Weighted clusters for the mixed-spin (1/2, 1) XXZ model on a bond-depleted body-centred cubic lattice, J = (1, 1, 1), Δ = 1.5

Spins 1/2 (A and B sites) and 1 (C sites) sit on an infinite body-centred cubic lattice with 1/4 of its bonds removed. Its 3D cell has four sites (A, B1, B2, C), and C(1,1,0) is C shifted by (1,1,0) cells. Each cell's twelve bonds form three symmetry classes:
class 1, J₁ = 1: B1–C, B1–C(1,1,0), B2–C(1,0,1), B2–C(0,1,1) (making sheets)
class 2, J₂ = 1: A–B1(1,0,0), A–B1(0,−1,0), A–B2, A–B2(1,−1,0) (making sheets)
class 3, J₃ = 1: A–B1, A–B1(1,−1,0), A–B2(1,0,0), A–B2(0,−1,0) (making sheets)
H = Σ J (SˣᵢSˣⱼ + SʸᵢSʸⱼ + Δ SᶻᵢSᶻⱼ) counts each bond once, with Δ = 1.5 and ħ = 1. Bound the ground-state energy per site, e.

Bounds are rounded outwards (lower ones down, upper ones up), and the levels in the term-by-term sum down; a tiny safety margin can shift even round values. Gaps and percentages come from the printed numbers.

Let t₁, t₂, t₃ be the means of ⟨SˣSˣ + SʸSʸ⟩ over each class and z₁, z₂, z₃ those of ⟨SᶻSᶻ⟩ over each class. Then e = t₁ + t₂ + t₃ + 1.5 z₁ + 1.5 z₂ + 1.5 z₃. One bond splits by its total Sᶻ, with levels −0.375 ± √0.640625, 0.75 in class 1; −0.875, 0.125, 0.375 in classes 2 and 3. Term by term, e ≥ −1.1754 − 2 × 0.875 = −2.9254.

Any state bounds e from above. These repeat a unit along the given cell vectors, perhaps with commuting or disjoint gates on top, so that interval arithmetic can evaluate them on the infinite lattice.
optimized unit | repeated by | e ≤
four unentangled spins | (1,0,0) (0,1,0) (0,0,1) | −1.5 + 10⁻⁶
four spins with 12 commuting gates exp(−iθSᶻSᶻ), one a bond, in local axes | (1,0,0) (0,1,0) (0,0,1) | −1.6095
one 12-site cluster | (1,0,0) (0,2,−1) (0,1,1) | −1.5566
one 13-site and one 11-site cluster joined by six 4-site gates | (2,−2,0) (1,2,0) (0,0,1) | −1.5940

For Anderson's cluster bound, spread one cell's total couplings, 4 for t₁, 4 for t₂, 4 for t₃, 6 for z₁, 6 for z₂ and 6 for z₃, over the matching terms in a cluster, to make an operator W. Averaged over its symmetry copies, ⟨W⟩ = 4e in the ground state, so e ≥ λ/4 for its lowest eigenvalue λ. The weights can be tuned, and other terms added with weights that cancel over equivalent places, since neither changes that average. These are five of 38 clusters tried with tuned weights, each the best trade-off of bound and simplicity in its size range, except IV, picked as a weaker contrast:
I, B1 with five of its six neighbours: B1, A(−1,0,0), A(0,1,0), A, A(−1,1,0), C
II, B1 with its six neighbours: B1, A(−1,0,0), A(0,1,0), A, A(−1,1,0), C, C(1,1,0)
III, B1 with its six neighbours and three further sites: B1, A(−1,0,0), A(0,1,0), B2, A, A(−1,1,0), C, C(1,1,0), B1(1,1,0), B1(−1,−1,0)
IV, C with its four neighbours and six further sites: C, B1, B1(−1,−1,0), B2(−1,0,−1), B2(0,−1,−1), A(−1,0,0), A(−1,0,−1), B1(−1,0,0), B1(0,−1,0), B2(0,0,−1), B2(−1,−1,−1)
V, a class-1 bond with its eight neighbours and three further sites: B1, C, A(−1,0,0), B1(−1,−1,0), A(0,1,0), A, A(−1,1,0), B2, C(1,1,0), B2(−1,0,−1), B2(0,−1,−1), A(−1,0,−1), B1(1,1,0)

The table has certified lower bounds on e, with the number of free weights in brackets. The gap is from a row's best bound to the best trial state's energy, relative to that energy's magnitude, 1.6095.
cluster | sites | bonds by class | equal weights | tuned weights | added one- and two-site terms | added three-site terms | gap | seconds
I | 6 | 1+2+2 | −1.7834 | −1.7834 (2) | −1.7834 (6) | none free | 11% | 0.2
II | 7 | 2+2+2 | −1.6784 | none free | −1.6784 (2) | none free | 4.3% | 0.3
III | 10 | 4+6+4 | −1.7813 | −1.6596 (8) | −1.6590 (10) | −1.6589 (12) | 3.1% | 2
IV | 11 | 4+4+4 | −1.8093 | none free | −1.7914 (2) | none free | 11% | 0.5
V | 13 | 6+8+4 | −1.7809 | −1.6494 (22) | −1.6465 (55) | not run | 2.3% | 53
On V, tuned weights close 77% of the gap from −1.7809 and added one- and two-site terms 1.7%. The 10 sites of III beat the 11 of IV by 0.1325.

Number the sites of III from 1 to 10. Each row's terms share its weight evenly.
for | terms | equal weight | mean in a ground state of that W | tuned weight
t₁ | 1–7, 1–8 | 2 | −0.195 | 3.6
t₁ | 7–10, 8–9 | 2 | −0.432 | 0.4
t₂ | 1–2, 1–3 | 4/3 | −0.070 | 3.2
t₂ | 2–10, 3–9 | 4/3 | −0.110 | 0.5
t₂ | 4–5, 4–6 | 4/3 | −0.118 | 0.3
t₃ | 1–5, 1–6 | 2 | −0.101 | 3.7
t₃ | 2–4, 3–4 | 2 | −0.169 | 0.3
z₁ | 1–7, 1–8 | 3 | −0.398 | 6.1
z₁ | 7–10, 8–9 | 3 | −0.427 | −0.1
z₂ | 1–2, 1–3 | 2 | −0.199 | 7.4
z₂ | 2–10, 3–9 | 2 | −0.185 | 0.3
z₂ | 4–5, 4–6 | 2 | −0.207 | −1.7
z₃ | 1–5, 1–6 | 3 | −0.214 | 4.3
z₃ | 2–4, 3–4 | 3 | −0.212 | 1.7
Equal weights let t₁ be −0.432 on 7–10 but −0.195 on the equivalent 1–7. Tuning gives these two terms the weights 0.20 and 1.8, and both means become −0.166 in a mixture of the tuned W's lowest states. For total Sᶻ = 0, 1, 2, 3, 4, W's lowest levels are −5.7967, −6.2366, −6.6397, −6.6373, −6.5865, and no other sector goes below the least of them. With these rounded weights, interval Cholesky factorization proves W ≥ −6.6398, so e ≥ −1.6600. The table's −1.6596 comes from a separate certificate, with the weights tuned to seven decimals.

The best lower bound is the table's entry for V with added one- and two-site terms, whose certificate isn't printed. So −1.6465 ≤ e ≤ −1.6095, which is 0.1095 to 0.1465 below the unentangled state's −1.5. Quantum Monte Carlo on 1024 sites at temperature 1/20 gives an uncertified −1.6140 ± 0.0002, 88% of the way from the lower bound to the upper.
uncertified mean | optimum of cluster V | best trial state | difference × coefficient in e
t₁ | −0.1469 | −0.1222 | 0.0247
t₂ | −0.0738 | −0.0440 | 0.0298
t₃ | −0.0858 | −0.0440 | 0.0418
z₁ | −0.4443 | −0.4685 | −0.0363
z₂ | −0.2235 | −0.2321 | −0.0129
z₃ | −0.2255 | −0.2321 | −0.0099
The last column adds up to 0.0372, which differs from cluster V's gap of 0.0370 owing to rounding.

Retuning cluster III, without added terms, at other values of Δ gives these bounds, beside some of its uncertified means:
Δ | e ≥ | z₁ | z₂ | z₃
0 | −1.1086 | −0.06 | −0.03 | −0.03
0.5 | −1.1744 | −0.07 | −0.03 | −0.03
1 | −1.2501 | −0.09 | −0.05 | −0.05
2 | −2.1192 | −0.47 | −0.23 | −0.24
2.5 | −2.5952 | −0.48 | −0.24 | −0.24
3.5 | −3.5680 | −0.49 | −0.24 | −0.25
Used as a trial state at another Δ, the original ground state has energy e + (z₁ + z₂ + z₃)(Δ − 1.5), which can't be below that row's bound. Since e ≤ −1.6095, Δ = 3.5 gives z₁ + z₂ + z₃ ≥ (−3.5680 + 1.6095)/2 ≥ −0.980 and Δ = 1 gives z₁ + z₂ + z₃ ≤ (−1.2501 + 1.6095)/(−0.5) ≤ −0.718.